Two unequal rooms joined by one door

The hard box 0 < x < 20, 0 < y < 10 has a thin hard wall at x = 13, open for 1 < y < 7. Bound the lowest levels of the continuum −∇².

Bounds, including those on the lowest level's shift, are rounded outwards (lower ones down, upper ones up). Gaps, percentages and the shift come from the printed numbers.

Without the wall, the first levels are π²/80 = 0.1234 and π²/50 = 0.1974. With the door shut, the first is 269π²/16900 = 0.157096. At energy E, the mode sin qy with q = mπ/10 has κ = √(q² − E), and with unit value at the wall and zero at both ends, its slope drops there by D = κ(coth 13κ + coth 7κ).

Weinstein's method lowers the levels by relaxing ψ = 0 on the wall to the single condition ∫gψ dy = 0. Take g = 1 on (0, 0.75), 7 on (0.75, 1), 12 on (7, 7.25) and 2 on (7.25, 10), so that G = ∫g sin qy dy = [1 + 6 cos(3q/4) − 7 cos(q) + 12 cos(7q) − 10 cos(29q/4) − 2 cos(10q)]/q. At E = 0.14:

m | κ | D | G | G²/D ≤
1 | 0.203234i | −0.3421 | 5.150 | −77.52
2 | 0.50476 | 1.0104 | −5.5083 | 30.03
3 | 0.8650 | 1.730 | 6.7208 | 26.11
4 | 1.1996 | 2.399 | 0.132 | 0.01
5 | 1.5256 | 3.051 | 0.935 | 0.29
6 | 1.8474 | 3.695 | 3.857 | 4.03
7 | 2.167 | 4.334 | 2.253 | 1.18
8 | 2.4853 | 4.971 | −0.626 | 0.08
9 | 2.8026 | 5.605 | 5.079 | 4.61
10 | 3.119 | 6.238 | −1.010 | 0.17

The later terms add at most 8.71, for a total of at most −2.3. A negative total means that the constraint removes the one level below E, so λ₁ ≥ 0.14. From above, let ψ solve −∇²ψ = Eψ in each room. Across the door it is piecewise linear, with 0 at the ends and 2 at 1.5, 6 at 4 and 3 at 6.5. Its transform is F = [−4 sin(q) + 12/5 sin(3q/2) + 14/5 sin(4q) + 24/5 sin(13q/2) − 6 sin(7q)]/q². At E = 0.143:

m | κ | D | F | F²D ≤
1 | 0.210485i | −0.4700 | 19.648 | −181.4
2 | 0.5018 | 1.0045 | 7.7494 | 60.4
3 | 0.8633 | 1.727 | −5.760 | 57.3
4 | 1.1984 | 2.397 | −1.992 | 9.6
5 | 1.5246 | 3.049 | 0.123 | 0.1
6 | 1.8466 | 3.693 | −1.523 | 8.6
7 | 2.1664 | 4.333 | 0.190 | 0.2
8 | 2.4847 | 4.969 | −0.399 | 0.8
9 | 2.802 | 5.604 | −1.635 | 15.0
10 | 3.119 | 6.238 | 0.243 | 0.4

The later terms add at most 15.6, for a total of at most −13.4. This has the sign of ∫|∇ψ|² − Eψ², so λ₁ ≤ 0.143. With several functions of each kind the sums become matrices, whose negative eigenvalues count the levels. The first row below starts afresh, with a constant g on each piece of wall and a single hat function in each door, and later rows subdivide these, most finely near the wall's tips.

functions g, ψ | λ₁ | λ₂ | λ₃ | λ₄ | λ₁'s gap/shift | time
2, 1 | 0.1372 to 0.1457 | 0.213 to 0.233 | 0.3212 to 0.3220 | 0.4437 to 0.4506 | 53% | 0.1 s
7, 5 | 0.1407 to 0.1420 | 0.2196 to 0.2224 | 0.3214 to 0.3216 | 0.4452 to 0.4469 | 8.2% | 0.1 s
14, 11 | 0.14105 to 0.14129 | 0.2202 to 0.2208 | 0.3214 to 0.3215 | 0.4454 to 0.4458 | 1.5% | 0.2 s
29, 23 | 0.141129 to 0.141154 | 0.2203 to 0.2205 | 0.3214 to 0.3215 | 0.4455 to 0.4456 | 0.16% | 0.4 s

The shift of λ₁ from the shut room is 0.01594 to 0.01597, and the table divides by the first. That is 47% of what removing the wall would give, with 60% of it open.